LiHe⁴⁺ at a bond length of 1 in a magnetic field of 80, m = −1: a lower bound from the local energy, built term by term

An electron moves around two fixed nuclei on the z axis: A, of charge 3, at z = −0.5, and B, of charge 2, at z = 0.5. Its distances are a from A, b from B and ρ from the axis. A magnetic field of strength 80 is parallel to z. In the symmetric gauge, and with spin left out, it adds 80²/8 times the squared distance from the axis, and 80/2 times the angular momentum about it. E is the lowest level with angular momentum −1 about the z axis. In atomic units, without the constant Coulomb energy between A and B,
  H = −∇²/2 + V, with V = −3/a − 2/b − 40 + 800ρ².
A large variational calculation gives E ≈ 28.0746 (computed), and the continuum for this symmetry starts at 40. The task is to prove a lower bound without a basis set.

Use the prolate spheroidal coordinates λ = a + b and μ = a − b, and let p = λ² − μ², so that λ ≥ 1, −1 ≤ μ ≤ 1 and V = 200(1 − μ²)(λ² − 1) − 40 − 10λ/p + 2μ/p. The lowest state is unique and has no nodes beyond those that its symmetry forces, so it is χ times a function of λ and μ, where χ = x − iy. As ∇²χ = 0, ∇²(χf) = χΔf, where Δf = ∇²f + 2∇χ·∇f/χ. Then
  |∇λ|² = 4(λ² − 1)/p, |∇μ|² = 4(1 − μ²)/p, ∇λ·∇μ = 0, Δλ = 16λ/p, Δμ = −16μ/p.

The local energy of φ = χ exp(−S) is
  W = Hφ/φ = V + ΔS/2 − |∇S|²/2.
For any state ψ of this form, integration by parts gives ⟨ψ|H − W|ψ⟩ = ∫|∇ψ − ψ∇φ/φ|²/2 ≥ 0, so E ≥ inf W (Barta's inequality). Here S must be finite inside the region. It may have cusps, but no kink across a surface, which would add a delta function to W. W is concave in the coefficients of S, so optimizing them is a convex problem with one constraint for each configuration, and only a few constraints are active. Adding a multiple of f to S changes W at the rate Δf/2 − ∇S·∇f. It can raise the best bound by at most its coefficient times the sum of these rates, weighted by the active constraints' Lagrange multipliers. Limits are for ε → 0⁺. Where W diverges, the constraint is that its leading coefficient is not negative, and the rates are those of that coefficient. The rates use the printed coefficients. Multipliers and optimized values are only computed. The multipliers add up to 1, apart from those where W diverges, and negligible ones are left out. “Proved” means that W ≥ the bound, with its denominators cleared, was verified rigorously for all configurations by Bernstein subdivision. Proved bounds are rounded down, and the gaps and their percentages come from the bounds and E as printed.

Start with S = αλ + βμ, for which
  W = −2α²(λ² − 1)/p − 2β²(1 − μ²)/p + 200(1 − μ²)(λ² − 1) − 40 + 2(4α − 5)λ/p + 2(1 − 4β)μ/p.
With β = 0.2 and α = 1.3, E ≥ −44 is proved, which leaves a gap of 72 to the computed E.
At the optimum, the active constraints are:
  (1) λ = 1/ε + 1, μ = 1 (far away, on the axis, on the side of B): W → −2α² − 40, multiplier 0.48
  (2) λ = 1.5, μ = −1 (on the axis, 0.25 from A): W = −2α² + 9.6α + 6.4β − 53.6, multiplier 0.26
  (3) λ = 1.5, μ = 1 (on the axis, 0.25 from B): W = −2α² + 9.6α − 6.4β − 50.4, multiplier 0.26
Constraint (2) lies on μ = −1, where
  W = −2α² − 40 + 2(4β − 1)/(λ² − 1) + 2(4α − 5)λ/(λ² − 1).

Each new term comes from a scan of simple ones, with constants sized from the variational wave function. Every candidate in turn is added, with all the coefficients roughly optimized, and one is picked by how much of the gap it closes, with a penalty for a long Δf. The other candidates shown are sampled afterwards, favouring those that gain, but leaving out any that beat it or nearly tie. Pairs of the candidates shown are tried too, though some may be skipped. A pair is kept only if it looks clearly better than those tried that include the term picked and have no tiny coefficient. The search also tries dropping a term that it added earlier, or changing any constant in it. These tries are reported only when they are adopted.

Round 1. About 60 candidates are tried for a term γf, including these:
  f = λ(1 − μ²)(λ² − 1)/(0.5 + λ), Δf = (−32(λ − 2λ³ + λ³μ²)/(0.5 + λ) − 8(1 − 6λ² − μ² + 5λ⁴ + 6λ²μ² − 5λ⁴μ²)/(0.5 + λ)² + 8(λ − 2λ³ − λμ² + λ⁵ + 2λ³μ² − λ⁵μ²)/(0.5 + λ)³)/p.
  f = μ², Δf = 8(1 − 5μ²)/p.
  f = λμ², Δf = 8(λ − 3λμ²)/p.
  f = 1/λ, Δf = −8(1/λ³ + 1/λ)/p.
  f = (1 − μ²)(λ² − 1), Δf = 32.
  f = μ/λ, Δf = −8(μ/λ³ + 3μ/λ)/p.
With all the coefficients optimized again:
  f | rates at (1), (2), (3) | weighted sum | best γ | bound
  λ(1 − μ²)(λ² − 1)/(0.5 + λ) | 16, 12, 12 | 14 | 5.0 | 19
  μ² | 0, −13, −13 | −6.8 | no gain (meaning under about 1% of what is left to gain)
  λμ² | −5.2, −15, −15 | −10 | −2.6 | −40
  1/λ | 0, −0.77, −0.77 | −0.40 | no gain
  (1 − μ²)(λ² − 1) | 16, 16, 16 | 16 | 4.5 | 24
  μ/λ | 0, 5.0, −5.0 | 0 | no gain
Keep (1 − μ²)(λ² − 1), so that S = αλ + βμ + γ(1 − μ²)(λ² − 1).
With γ = 4.5, β = 0.25 and α = 1.25, E ≥ 23.7 is proved, which leaves a gap of 4.4.
At the optimum, the active constraints are:
  (1) λ = 1.257, μ = −0.83 (0.21 from A): multiplier 1
  (2) λ = 1 + ε, μ = 1 (at B): εW → 4α − 4β − 4, multiplier 0.27
  (3) λ = 1, μ = ε − 1 (at A): εW → 4α + 4β − 6, multiplier 0.025

Round 2. About 55 candidates are tried for a term δf, including these:
  f = (1 − μ²)(λ² − 1)/(0.5 + λ²), Δf = (32(λ² − μ²)/(0.5 + λ²) − 8(1 − 10λ² − μ² + 9λ⁴ + 10λ²μ² − 9λ⁴μ²)/(0.5 + λ²)² + 32(λ² − 2λ⁴ − λ²μ² + λ⁶ + 2λ⁴μ² − λ⁶μ²)/(0.5 + λ²)³)/p.
  f = 1/λ², Δf = −8(3/λ⁴ + 1/λ²)/p.
  f = (1 − μ²)(λ² − 1)/λ, Δf = 8(1/λ³ + 2/λ − μ²/λ³ + λ − 6μ²/λ + 3λμ²)/p.
  f = μ²(1 − μ²)(λ² − 1)/λ, Δf = −8(1/λ − μ²/λ³ − λ − 12μ²/λ + μ⁴/λ³ + 9λμ² + 15μ⁴/λ − 12λμ⁴)/p.
  f = λ(1 − μ²)(λ² − 1)/(0.5 + λ).
  f = μ⁶, Δf = 24(5μ⁴ − 9μ⁶)/p.
With all the coefficients optimized again:
  f | rates at (1), (2), (3) | weighted sum | best δ | bound
  (1 − μ²)(λ² − 1)/(0.5 + λ²) | −0.78, 0, 0 | −0.78 | −1.1 | 24.5
  1/λ² | 4.3, −8, −8 | 1.9 | 0.19 | 24.1
  (1 − μ²)(λ² − 1)/λ | −0.82, 0, 0 | −0.82 | −0.83 | 24.5
  μ²(1 − μ²)(λ² − 1)/λ | −2.4, 0, 0 | −2.4 | −0.51 | 24.9
  λ(1 − μ²)(λ² − 1)/(0.5 + λ) | 0.34, 0, 0 | 0.34 | 2.5 | 24.4
  μ⁶ | 7.46, −24, −24 | 0.38 | no gain
Keep μ²(1 − μ²)(λ² − 1)/λ, so that S = αλ + βμ + γ(1 − μ²)(λ² − 1) + δμ²(1 − μ²)(λ² − 1)/λ.
With δ = −0.5, γ = 4.6, β = 0.27 and α = 1.34, E ≥ 24.8 is proved, which leaves a gap of 3.3.
At the optimum, the active constraints are:
  (1) λ = 1.245, μ = −0.87 (0.19 from A): multiplier 0.72
  (2) λ = 1.349, μ = −0.62 (0.36 from A): multiplier 0.17
  (3) λ = 1.27, μ = 1 (on the axis, 0.14 from B): multiplier 0.11
Constraint (3) lies on μ = 1, where
  W = 16δ/λ − 2α² + 16γ − 40 + 2(1 − 4β)/(λ² − 1) + 2(4α − 5)λ/(λ² − 1).

Round 3. About 55 candidates are tried for a term ηf, including these:
  f = 1/(3 − μ), Δf = (8(1 − μ²)/(3 − μ)³ − 16μ/(3 − μ)²)/p.
  f = ln(1.5 + μ), Δf = (4(μ² − 1)/(1.5 + μ)² − 16μ/(1.5 + μ))/p.
  f = ln(λ² + μ²), Δf = 8(2 + 3λ² + 3μ²)/(λ² + μ²)².
  f = (1 − μ²)(λ² − 1)/(5 + λ²), Δf = (32(λ² − μ²)/(5 + λ²) − 8(1 − 10λ² − μ² + 9λ⁴ + 10λ²μ² − 9λ⁴μ²)/(5 + λ²)² + 32(λ² − 2λ⁴ − λ²μ² + λ⁶ + 2λ⁴μ² − λ⁶μ²)/(5 + λ²)³)/p.
  f = ln(2 + μ), Δf = (4(μ² − 1)/(2 + μ)² − 16μ/(2 + μ))/p.
With all the coefficients optimized again:
  f | rates at (1), (2), (3) | weighted sum | best η | bound
  1/(3 − μ) | 0.24, −0.36, −3.3 | −0.25 | −7.5 | 25.8
  ln(1.5 + μ) | 3.7, −7.0, −5.2 | 0.90 | 0.32 | 25.0
  ln(λ² + μ²) | −1.1, −13, 0.55 | −2.9 | −0.66 | 26.2
  (1 − μ²)(λ² − 1)/(5 + λ²) | 0.513, −3.69, 2.42 | 0.0083 | no gain
  ln(2 + μ) | 2.4, −4.2, −4.4 | 0.53 | 1.3 | 25.2
Keep ln(λ² + μ²), so that S = αλ + βμ + γ(1 − μ²)(λ² − 1) + δμ²(1 − μ²)(λ² − 1)/λ + η ln(λ² + μ²).
With η = −0.66, δ = −0.8, γ = 4.74, β = 0.21 and α = 1.72, E ≥ 26.09 is proved, which leaves a gap of 2.0.

So far, S = 1.72λ + 0.21μ + 4.74(1 − μ²)(λ² − 1) − 0.8μ²(1 − μ²)(λ² − 1)/λ − 0.66 ln(λ² + μ²)
gives E ≥ 26.09. The gap is 2.8% of the first one, and 17% of the binding energy. Optimized, all the terms give 26.17, and leaving out one that was added earlier would give:
  without (1 − μ²)(λ² − 1): −43
  without μ²(1 − μ²)(λ² − 1)/λ: 24.4

The search went further. Those steps are left out, as each gained little or was not proved, but they did lead to a better bound. The best one proved is E ≥ 26.6, which leaves a gap of 1.5, and comes from
  S = 1.922λ + 0.77μ + 4.63(1 − μ²)(λ² − 1) − 0.75μ²(1 − μ²)(λ² − 1)/λ − 0.54 ln(λ² + μ²) − 0.29 ln(0.5 + λ + μ) − 0.2/(1.5 − μ).